Thermal magnetization of the spin-½ XY antiferromagnet in a field on the ruby lattice at T = 8

The infinite ruby lattice has sites A to F in each cell (x,y). The bonds are A–B, A–C, A–D(−1,0), A–E(0,−1), B–C, B–D, B–F(0,−1), C–E, C–F(−1,0), D–E, D–F, E–F and their translates, where a bare letter means cell 0. Each site has Pauli matrices X, Y, Z, and H is the sum of XᵢXⱼ + YᵢYⱼ over bonds and −Zᵢ over sites. Bound ⟨Z₁⟩, where spin 1 is on A, in any equilibrium state at temperature T = 8 that has all of H's symmetries.

Bounds are rounded outwards (lower ones down, upper ones up), unless marked "about". Gaps come from the printed numbers.

In equilibrium no local operator a can lower the free energy, which gives the energy–entropy balance ⟨a†[H,a]⟩/T ≥ ⟨a†a⟩ ln(⟨a†a⟩/⟨aa†⟩). The right side is convex, and so at least its tangent (1 + t)⟨a†a⟩ − c⟨aa†⟩ whenever c ≥ eᵗ.

Number the nearby sites 2 = B, 3 = C, 4 = D(−1,0), 5 = E(0,−1), 6 = D, 7 = F(0,−1). Then [H, X₁] = −2iZ₁Y₂ − 2iZ₁Y₃ − 2iZ₁Y₄ − 2iZ₁Y₅ − 2iY₁ and [H, Z₁] = −2iY₁X₂ + 2iX₁Y₂ − 2iY₁X₃ + 2iX₁Y₃ − 2iY₁X₄ + 2iX₁Y₄ − 2iY₁X₅ + 2iX₁Y₅, and so on. Symmetry, with complex conjugation, reduces the averages needed below to m₁ = ⟨Z₁⟩, m₂ = ⟨X₁X₂⟩, m₃ = ⟨X₁X₄⟩ and m₄ = ⟨Z₁Z₄⟩. Each inequality is scaled to whole numbers.

For a lower bound:
a = X₂ + iY₂ has ⟨a†a⟩ = 2 − 2m₁, ⟨aa†⟩ = 2 + 2m₁ and ⟨a†[H,a]⟩ = −4 + 4m₁ − 8m₂ − 8m₃, and with t = 1/4, c = 9/7 gives −3 + 39m₁ − 7m₂ − 7m₃ ≥ 0.
The positive operator (1 + X₂X₃)(1 + X₁X₃) gives 1 + 3m₂ ≥ 0.
Added with weights 3, 7, these make −2 + 117m₁ − 21m₃ ≥ 0. As no m exceeds 1 in size, m₁ ≥ −19/117, about −0.162.

For an upper bound:
a = X₂ − iY₂ has ⟨a†a⟩ = 2 + 2m₁, ⟨aa†⟩ = 2 − 2m₁ and ⟨a†[H,a]⟩ = 4 + 4m₁ − 8m₂ − 8m₃, and with t = 1/2, c = 5/3 gives 5 − 35m₁ − 6m₂ − 6m₃ ≥ 0.
The positive operator (1 + X₁X₄)(1 + Y₁Y₄) gives 1 + 2m₃ − m₄ ≥ 0.
The positive operator (1 − Z₄)(1 − Z₁) gives 1 − 2m₁ + m₄ ≥ 0.
The positive operator (1 + X₂X₃)(1 + X₁X₃) gives 1 + 3m₂ ≥ 0.
Added with weights 1, 3, 3, 2, these make 13 − 41m₁ ≥ 0. So m₁ ≤ 13/41, about 0.317.

Imposing this for every a on k connected sites, at 12 equally spaced t up to ±0.6875, with stationarity and positive density matrices on k + 1 sites, is a semidefinite program. Gaps are relative to the last interval's midpoint, 0.116.
k | shapes of k sites | unknown averages | m₁ ≥ | m₁ ≤ | gap | time
1 | 1 | 5 | −0.204 | 0.351 | 478% | 0.1 s
2 | 2 | 24 | 0.033 | 0.189 | 134% | 0.3 s
3 | 4 | 178 | 0.066 | 0.165 | 85% | 8 s

At k = 3, the range is [−1.000, 1.000] without the balance inequalities, [0.062, 0.295] with only the negative t, [0.062, 0.165] with only the positive t, and [0.065, 0.167] with four t up to ±0.5625. Leaving out stationarity changes neither end by as much as 0.001. At other temperatures, with the t spaced to suit, it is [0.028, 0.035] at T = 32, [0.049, 0.074] at T = 16, [0.032, 0.345] at T = 4 and [−0.055, 0.537] at T = 2.